Thermal correlation of the spin-½ XYZ model on the simple cubic lattice at T = 25

The infinite simple cubic lattice has a site at each integer (x,y,z). Bonds join sites that differ by (1,0,0), (0,1,0) or (0,0,1). Each site has Pauli matrices X, Y, Z, and H is the sum of XᵢXⱼ − 2 YᵢYⱼ + 3 ZᵢZⱼ over bonds. Bound ⟨Z₁Z₂⟩, where spin 1 is on the site at (0,0,0) and spin 2 is on the site at (1,0,0), in any equilibrium state at temperature T = 25 that has all of H's symmetries.

Bounds are rounded outwards (lower ones down, upper ones up), unless marked "about". Gaps come from the printed numbers.

In equilibrium no local operator a can lower the free energy, which gives the energy–entropy balance ⟨a†[H,a]⟩/T ≥ ⟨a†a⟩ ln(⟨a†a⟩/⟨aa†⟩). The right side is convex, and so at least its tangent (1 + t)⟨a†a⟩ − c⟨aa†⟩ whenever c ≥ eᵗ.

Number the nearby sites 3 = (−1,0,0), 4 = (0,1,0), 5 = (0,−1,0), 6 = (0,0,1), 7 = (0,0,−1), 8 = (2,0,0), 9 = (1,1,0), 10 = (1,−1,0), 11 = (1,0,1), 12 = (1,0,−1). Then [H, X₁] = 4iZ₁Y₂ + 4iZ₁Y₃ + 6iY₁Z₂ + 6iY₁Z₃ + 4iZ₁Y₄ + 4iZ₁Y₅ + 6iY₁Z₄ + 6iY₁Z₅ + 4iZ₁Y₆ + 4iZ₁Y₇ + 6iY₁Z₆ + 6iY₁Z₇ and [H, Z₁] = −2iY₁X₂ − 2iY₁X₃ − 4iX₁Y₂ − 4iX₁Y₃ − 2iY₁X₄ − 2iY₁X₅ − 4iX₁Y₄ − 4iX₁Y₅ − 2iY₁X₆ − 2iY₁X₇ − 4iX₁Y₆ − 4iX₁Y₇, and so on. Symmetry, with complex conjugation, reduces the averages needed below to m₁ = ⟨Z₁Z₂⟩, m₂ = ⟨X₁X₂⟩, m₃ = ⟨Y₁Y₂⟩, m₄ = ⟨Z₂Z₃⟩, m₅ = ⟨Z₂Z₄⟩, m₆ = ⟨Y₂Y₃⟩, m₇ = ⟨Y₂Y₄⟩, m₈ = ⟨X₂X₃⟩ and m₉ = ⟨X₂X₄⟩. Each inequality is scaled to whole numbers.

For a lower bound:
a = X₁X₂ − Y₁Y₂ has ⟨a†a⟩ = 2 + 2m₁, ⟨aa†⟩ = 2 + 2m₁ and ⟨a†[H,a]⟩ = −120m₁ − 20m₂ + 40m₃ − 24m₄ − 96m₅, and with t = 0, c = 1 gives −30m₁ − 5m₂ + 10m₃ − 6m₄ − 24m₅ ≥ 0.
a = X₂ − X₁ − iY₁Z₂ + iZ₁Y₂ has ⟨a†a⟩ = 4 − 4m₁ − 4m₂ − 4m₃, ⟨aa†⟩ = 4 + 4m₁ − 4m₂ + 4m₃ and ⟨a†[H,a]⟩ = 8 − 128m₁ − 48m₂ + 72m₃ + 24m₄ + 96m₅ − 16m₆ − 64m₇ + 8m₈ + 32m₉, and with t = 1, c = 11/4 gives 83 + 347m₁ − 123m₂ + 547m₃ + 24m₄ + 96m₅ − 16m₆ − 64m₇ + 8m₈ + 32m₉ ≥ 0.
a = X₂ + X₁ + iY₁Z₂ + iZ₁Y₂ has ⟨a†a⟩ = 4 − 4m₁ + 4m₂ + 4m₃, ⟨aa†⟩ = 4 + 4m₁ + 4m₂ − 4m₃ and ⟨a†[H,a]⟩ = 40 − 160m₁ + 120m₃ + 24m₄ + 96m₅ + 16m₆ + 64m₇ − 8m₈ − 32m₉, and with t = 3/2, c = 9/2 gives 60 + 135m₁ + 50m₂ − 145m₃ + 6m₄ + 24m₅ + 4m₆ + 16m₇ − 2m₈ − 8m₉ ≥ 0.
a = −iY₂ − X₁Z₂ − iY₁ − Z₁X₂ has ⟨a†a⟩ = 4 − 4m₁ + 4m₂ + 4m₃, ⟨aa†⟩ = 4 + 4m₁ − 4m₂ + 4m₃ and ⟨a†[H,a]⟩ = 16 − 136m₁ − 24m₂ + 96m₃ + 24m₄ + 96m₅ + 16m₆ + 64m₇ − 8m₈ − 32m₉, and with t = 3/2, c = 9/2 gives 54 + 141m₁ − 181m₂ + 74m₃ + 6m₄ + 24m₅ + 4m₆ + 16m₇ − 2m₈ − 8m₉ ≥ 0.
Added with weights 52, 6, 27, 2, these make 2226 + 4449m₁ − 10m₂ + 35m₃ + 6m₄ + 24m₅ + 20m₆ + 80m₇ − 10m₈ − 40m₉ ≥ 0. As no m exceeds 1 in size, m₁ ≥ −817/1483, about −0.551.

For an upper bound:
a = X₁X₂ + Y₁Y₂ has ⟨a†a⟩ = 2 − 2m₁, ⟨aa†⟩ = 2 − 2m₁ and ⟨a†[H,a]⟩ = −120m₁ − 20m₂ + 40m₃ + 24m₄ + 96m₅, and with t = 0, c = 1 gives −30m₁ − 5m₂ + 10m₃ + 6m₄ + 24m₅ ≥ 0.
a = X₁X₂ − Y₁Y₂ + Z₁Z₂ has ⟨a†a⟩ = 3 + 2m₁ + 2m₂ − 2m₃, ⟨aa†⟩ = 3 + 2m₁ + 2m₂ − 2m₃ and ⟨a†[H,a]⟩ = −120m₁ − 40m₂ + 80m₃ − 24m₄ − 96m₅ − 16m₆ − 64m₇ − 8m₈ − 32m₉, and with t = 0, c = 1 gives −15m₁ − 5m₂ + 10m₃ − 3m₄ − 12m₅ − 2m₆ − 8m₇ − m₈ − 4m₉ ≥ 0.
a = −iY₂ + X₁Z₂ − iY₁ has ⟨a†a⟩ = 3 + 2m₁ − 2m₂ + 2m₃, ⟨aa†⟩ = 3 − 2m₁ + 2m₂ + 2m₃ and ⟨a†[H,a]⟩ = −8 − 104m₁ − 24m₂ + 32m₃ − 12m₄ − 48m₅ + 4m₈ + 16m₉, and with t = 1/8, c = 17/15 gives −177 − 5206m₁ + 2134m₂ + 778m₃ − 288m₄ − 1152m₅ + 96m₈ + 384m₉ ≥ 0.
a = X₂ − X₁ + iY₁Z₂ − iZ₁Y₂ has ⟨a†a⟩ = 4 + 4m₁ − 4m₂ + 4m₃, ⟨aa†⟩ = 4 − 4m₁ − 4m₂ − 4m₃ and ⟨a†[H,a]⟩ = −8 − 128m₁ − 32m₂ + 72m₃ − 24m₄ − 96m₅ + 16m₆ + 64m₇ + 8m₈ + 32m₉, and with t = 1/2, c = 5/3 gives 13 − 667m₁ − 73m₂ − 367m₃ − 36m₄ − 144m₅ + 24m₆ + 96m₇ + 12m₈ + 48m₉ ≥ 0.
Added with weights 164, 116, 1, 10, these make −47 − 18536m₁ + 4m₂ − 92m₃ − 12m₄ − 48m₅ + 8m₆ + 32m₇ + 100m₈ + 400m₉ ≥ 0. As no m exceeds 1 in size, m₁ ≤ 649/18536, about 0.035.

Imposing this for every a on k connected sites, at 12 equally spaced t up to ±0.6875, with stationarity and positive density matrices on k + 1 sites, is a semidefinite program. Gaps are relative to the size of a 14-site cluster's uncertified −0.12.
k | shapes of k sites | unknown averages | m₁ ≥ | m₁ ≤ | gap | time
1 | 1 | 3 | −1.000 | 0.288 | 1073% | 0.1 s
2 | 1 | 9 | −0.639 | −0.009 | 525% | 0.2 s
3 | 2 | 117 | −0.465 | −0.042 | 353% | 3 s
The short lower bound above beats the row k = 2, whose grid lacks its t = 0, 1 and 3/2.

At k = 3, the range is [−1.000, 1.000] without the balance inequalities, [−1.000, −0.034] with only the negative t, [−0.466, −0.039] with only the positive t, and [−0.552, −0.040] with four t up to ±0.5625. Leaving out stationarity gives [−0.467, −0.042]. At other temperatures, with the t spaced to suit, it is [−0.040, −0.024] at T = 100, [−0.111, −0.038] at T = 50, [−1.000, −0.013] at T = 25/2 and [−1.000, 0.020] at T = 25/4.